Low levels of a power-law potential, bounded by tangent power laws

In the continuum in three dimensions, H = −∇² + V(r) (ħ = 1, mass ½), with V(r) = r^(7/2). A level (n,ℓ) has n radial nodes and angular momentum ℓ. Bound (0,0), (0,1), (1,0), (1,1), (2,0), (1,2), (0,4), (2,1) and (1,3), with errors relative to each level's kinetic energy.

Bounds are rounded outwards (lower ones down, upper ones up). Errors and gaps come from the printed numbers.

Here V′ = 3.5r^(5/2) is positive, and V″ = 8.75r^(3/2). If V is a convex function of h(r), each tangent c + a h lies below V and bounds every level from below, by min–max. Concavity gives upper bounds. Any contact radius t is valid. The tables round the best t, and give the tangent's a and c, the level in the potential a h, and the bound that results. Errors are measured from the middle of the node count's intervals, in the last table.

For h = r², rV″ − V′ = 5.25r^(5/2) is positive, so V is convex in h. Then a = 1.75t^(3/2) and c = −0.75t^(7/2). The oscillator gives E ≥ c + M√a, with M = 4n + 2ℓ + 3. This is best where t³V′ = 3.5t^(11/2) equals 0.5M².
level | M | t | a | c | level of a h | lower | error
(0,0) | 3 | 1.05 | 1.883 | −0.890 | 4.117 | 3.22 | 18%
(0,1) | 5 | 1.26 | 2.475 | −1.684 | 7.866 | 6.18 | 12%
(1,0) | 7 | 1.42 | 2.9612 | −2.559 | 12.046 | 9.48 | 17%
(1,1) | 9 | 1.56 | 3.4098 | −3.556 | 16.619 | 13.06 | 15%
(2,0) | 11 | 1.68 | 3.811 | −4.61 | 21.47 | 16.8 | 17%
(1,2) | 11 | 1.68 | 3.811 | −4.61 | 21.47 | 16.8 | 14%
(0,4) | 11 | 1.68 | 3.8107 | −4.609 | 21.473 | 16.86 | 5.8%
(2,1) | 13 | 1.78 | 4.156 | −5.64 | 26.50 | 20.8 | 16%
(1,3) | 13 | 1.78 | 4.156 | −5.64 | 26.50 | 20.8 | 12%

For h = r³, rV″ − 2V′ = 1.75r^(5/2) is positive, so V is convex in h. Then a = 7√t/6 and c = −t^(7/2)/6. By scaling, E ≥ c + ε a^(2/5), where ε is a node-count bound for −∇² + r³.
level | ε | t | a | c | level of a h | lower | error
(0,0) | 3.4505 | 1.07 | 1.207 | −0.211 | 3.720 | 3.50 | 5.8%
(0,1) | 6.1918 | 1.28 | 1.320 | −0.395 | 6.919 | 6.52 | 3.7%
(1,0) | 9.522 | 1.46 | 1.4097 | −0.627 | 10.924 | 10.29 | 5.0%
(1,1) | 12.758 | 1.59 | 1.4711 | −0.845 | 14.888 | 14.04 | 4.5%
(2,0) | 16.369 | 1.72 | 1.5301 | −1.112 | 19.405 | 18.29 | 4.9%
(1,2) | 16.097 | 1.71 | 1.5256 | −1.090 | 19.060 | 17.97 | 4.0%
(0,4) | 15.535 | 1.69 | 1.5167 | −1.046 | 18.351 | 17.30 | 1.9%
(2,1) | 19.917 | 1.82 | 1.5739 | −1.355 | 23.879 | 22.52 | 4.7%
(1,3) | 19.535 | 1.81 | 1.5696 | −1.330 | 23.395 | 22.06 | 3.7%

For h = r⁴, rV″ − 3V′ = −1.75r^(5/2) is negative, so V is concave in h. Then a = 0.875/√t and c = 0.125t^(7/2). By scaling, E ≤ c + ε a^(1/3), where ε is a node-count bound for −∇² + r⁴.
level | ε | t | a | c | level of a h | upper | error
(0,0) | 3.7997 | 1.09 | 0.8381 | 0.169 | 3.582 | 3.76 | 5.4%
(0,1) | 7.1085 | 1.3 | 0.7674 | 0.313 | 6.508 | 6.83 | 3.6%
(1,0) | 11.645 | 1.48 | 0.71925 | 0.493 | 10.434 | 10.93 | 4.4%
(1,1) | 16.033 | 1.62 | 0.68746 | 0.676 | 14.150 | 14.83 | 4.1%
(2,0) | 21.239 | 1.75 | 0.66144 | 0.886 | 18.505 | 19.40 | 4.4%
(1,2) | 20.644 | 1.73 | 0.66525 | 0.851 | 18.021 | 18.88 | 3.7%
(0,4) | 19.302 | 1.7 | 0.67109 | 0.801 | 16.899 | 17.70 | 1.7%
(2,1) | 26.351 | 1.85 | 0.64331 | 1.076 | 22.748 | 23.83 | 4.2%
(1,3) | 25.472 | 1.84 | 0.64506 | 1.056 | 22.009 | 23.07 | 3.3%

A validated node count gives the true levels. They are shown with the gap between the best bounds above and the uncertified kinetic energy and mean radius:
level | E between | envelope gap | ⟨T⟩ | ⟨r⟩
(0,0) | 3.634 and 3.635 | 11% | 2.31 | 0.920
(0,1) | 6.677 and 6.678 | 7.3% | 4.25 | 1.16
(1,0) | 10.630 and 10.631 | 9.5% | 6.76 | 1.20
(1,1) | 14.456 and 14.457 | 8.6% | 9.20 | 1.36
(2,0) | 18.874 and 18.875 | 9.3% | 12.0 | 1.41
(1,2) | 18.443 and 18.444 | 7.8% | 11.7 | 1.50
(0,4) | 17.508 and 17.509 | 3.6% | 11.1 | 1.62
(2,1) | 23.211 and 23.212 | 8.9% | 14.8 | 1.53
(1,3) | 22.588 and 22.589 | 7.0% | 14.4 | 1.62

Of the eight steps between these levels in order of energy, the envelopes prove (0,0) < (0,1), (0,1) < (1,0), (1,0) < (1,1), (1,1) < (0,4), (0,4) < (1,2) and (2,0) < (1,3). Convexity in r² itself (Baumgartner–Grosse–Martin) puts (2,0) above (1,2), (1,2) above (0,4) and (2,1) above (1,3), in fact by 0.43, 0.94 and 0.62.